The ground-state spin of Fe₆ as a centred wheel with 5 spokes

All 6 sites are Fe³⁺ (s = 5/2). H = Σ J Sᵢ·Sⱼ over 10 bonds (model values, cm⁻¹):
J = 50 on 1–6, 2–6, 3–6, 4–6, 5–6
J = 20 on 1–2, 1–5, 2–3, 3–4, 4–5
Without diagonalizing, which total spin from 0 to 15 has the least energy E(S)? M is the total Sᶻ.

Bounds are rounded outwards (lower ones down, upper ones up). Differences and the percentage come from the printed bounds.

Lieb–Mattis fails on the loop 1–2–6–1, with its 3 antiferromagnetic bonds. A best collinear state turns 6 down and frustrates 1–2, 1–5, 2–3, 3–4, 4–5, for an energy −2187.5 + 2×625 = −937.5 and |M| = 10.

S(A) sums the spins on the sites A, and a ⊗ b → c gives the sizes of two spins and of their sum. In a coupled state Sᵢ acts as gᵢS(A) (projection theorem), with g = 1 at first. Joining A to B adds the energy K times the product S(A)·S(B), where K = Σ J gᵢgⱼ over the bonds between them:
  Align S(2,4) to 5: g = 1/2.
  Align S(3,5) to 5: g = 1/2.
  S(2,4) with S(3,5), 5 ⊗ 5 → 6: product (42 − 30 − 30)/2 = −9, K = 3×20×(1/2)×(1/2) = 15, energy −135; g scales by 1/2 and 1/2.
  S₁ with S(2,3,4,5), 5/2 ⊗ 6 → 17/2: product (80.75 − 8.75 − 42)/2 = 15, K = 2×20×(1/4) = 10, energy 150; g scales by (8.75 + 15)/80.75 = 5/17 and 12/17.
  S(1…5) with S₆, 17/2 ⊗ 5/2 → 6: product (42 − 80.75 − 8.75)/2 = −23.75, K = 50×(5/17) + 4×50×(3/17) = 50, energy −1187.5.
So min E ≤ −135 + 150 − 1187.5 = −1172.5, with S = 6. A matrix-product state certifies E(5) ≤ −1203.6. Any sector with a lower bound above that is out.

Split H − (6625/13)M into solvable pieces, whose minima add up to a lower bound. M′ is a piece's own M:
  (185/13) S₁·S₂ − (925/13)M′ is least at 5/2 ⊗ 5/2 → 4: (185/13)×(5/4) − (925/13)×4 = −13875/52; likewise S₁·S₅, S₂·S₃, S₃·S₄ and S₄·S₅
  (125/13) S₆·S(1,2,3,4) − (2125/26)M′ is least at 5/2 ⊗ 10 → 15/2: (125/13)×(−55/2) − (2125/26)×(15/2) = −45625/52; likewise S₆·S(1,2,3,5), S₆·S(1,2,4,5), S₆·S(1,3,4,5) and S₆·S(2,3,4,5)
  (75/26) S(1,2,6)² − (525/26)M′ is least at spin 5/2: (75/26)×(35/4) − (525/26)×(5/2) = −2625/104; likewise S(1,5,6)², S(2,3,6)², S(3,4,6)² and S(4,5,6)²
Bonds in several pieces get their full J: 185/13 + 75/13 = 20 on 1–2; 4×125/13 + 2×75/13 = 50 on 1–6 (and bonds equivalent by symmetry). The pieces' fields total 4×2125/26 + 2×925/13 + 2×525/26 = 6625/13 on 1…5; 5×2125/26 + 5×525/26 = 6625/13 on 6. Subtract the squares' s(s+1) terms, 39375/104. The sum is −5×13875/52 − 5×45625/52 − 5×2625/104 − 39375/104 = −161875/26, so at M = S, E(S) ≥ −161875/26 + (6625/13)S. That reaches −1203.6 at S ≈ 9.86, and excludes S ≥ 10.

A moment bound minimizes ⟨H⟩ requiring only ⟨O†O⟩ ≥ 0 for spin polynomials O of a given degree (at degree 3, scalars and vectors on connected sites), and that S² acts as S(S+1) in the moments used. Optimality adds two facts about a sector's lowest state: ⟨[H, Sᵢ·Sⱼ×Sₖ]⟩ = 0, and ⟨[O, [H, O]]⟩ ≥ 0 for O = Σ c Sᵢ·Sⱼ. Certified bounds on E(S) (costs are for S = 5), with a dash where one wasn't run:
S | multiplets | degree 1 (3 moments, <0.1 s) ≥ | degree 2 (21, <0.1 s) ≥ | + optimality (21, <0.1 s) ≥ | + degree 3 (88, 0.2 s) ≥ | trial ≤
0 | 111 | −1082.1 | – | – | – | –
1 | 315 | −1216.3 | −1081.6 | – | – | –
2 | 475 | −1296.1 | −1143.0 | – | – | –
3 | 575 | −1359.3 | −1188.2 | – | – | –
4 | 609 | −1407.4 | −1215.6 | −1212.3 | −1197.5 | −1189.4
5 | 581 | −1440.7 | −1227.1 | −1224.5 | −1211.4 | −1203.6
6 | 505 | −1459.3 | −1223.6 | −1221.6 | −1210.9 | −1203.1
7 | 405 | −1463.3 | −1205.3 | −1203.9 | −1195.8 | –
8 | 300 | −1452.9 | −1172.3 | – | – | –
9 | 204 | −1427.9 | −1124.7 | – | – | –
The spins not listed are already excluded.

Degree 1 removes S = 0; degree 2 removes S = 1, 2, 3, 8 and 9; optimality removes none; degree 3 removes S = 4 and 7. E(5) is enclosed to 7.8 cm⁻¹ (0.65% of 1203.6). The bounds don't decide between S = 5 and 6. The trial energy for S = 6 is 0.5 cm⁻¹ above that for 5, and E(6) is enclosed to 7.8. The collinear 10 is ruled out.

Uncertified mean ⟨Sᶻᵢ⟩ at M = S = 5 in the last relaxation (trial state in brackets): 1.42 (1.42) on {1…5}, −2.08 (−2.08) on {6}. Over all sites they add up to M, apart from rounding.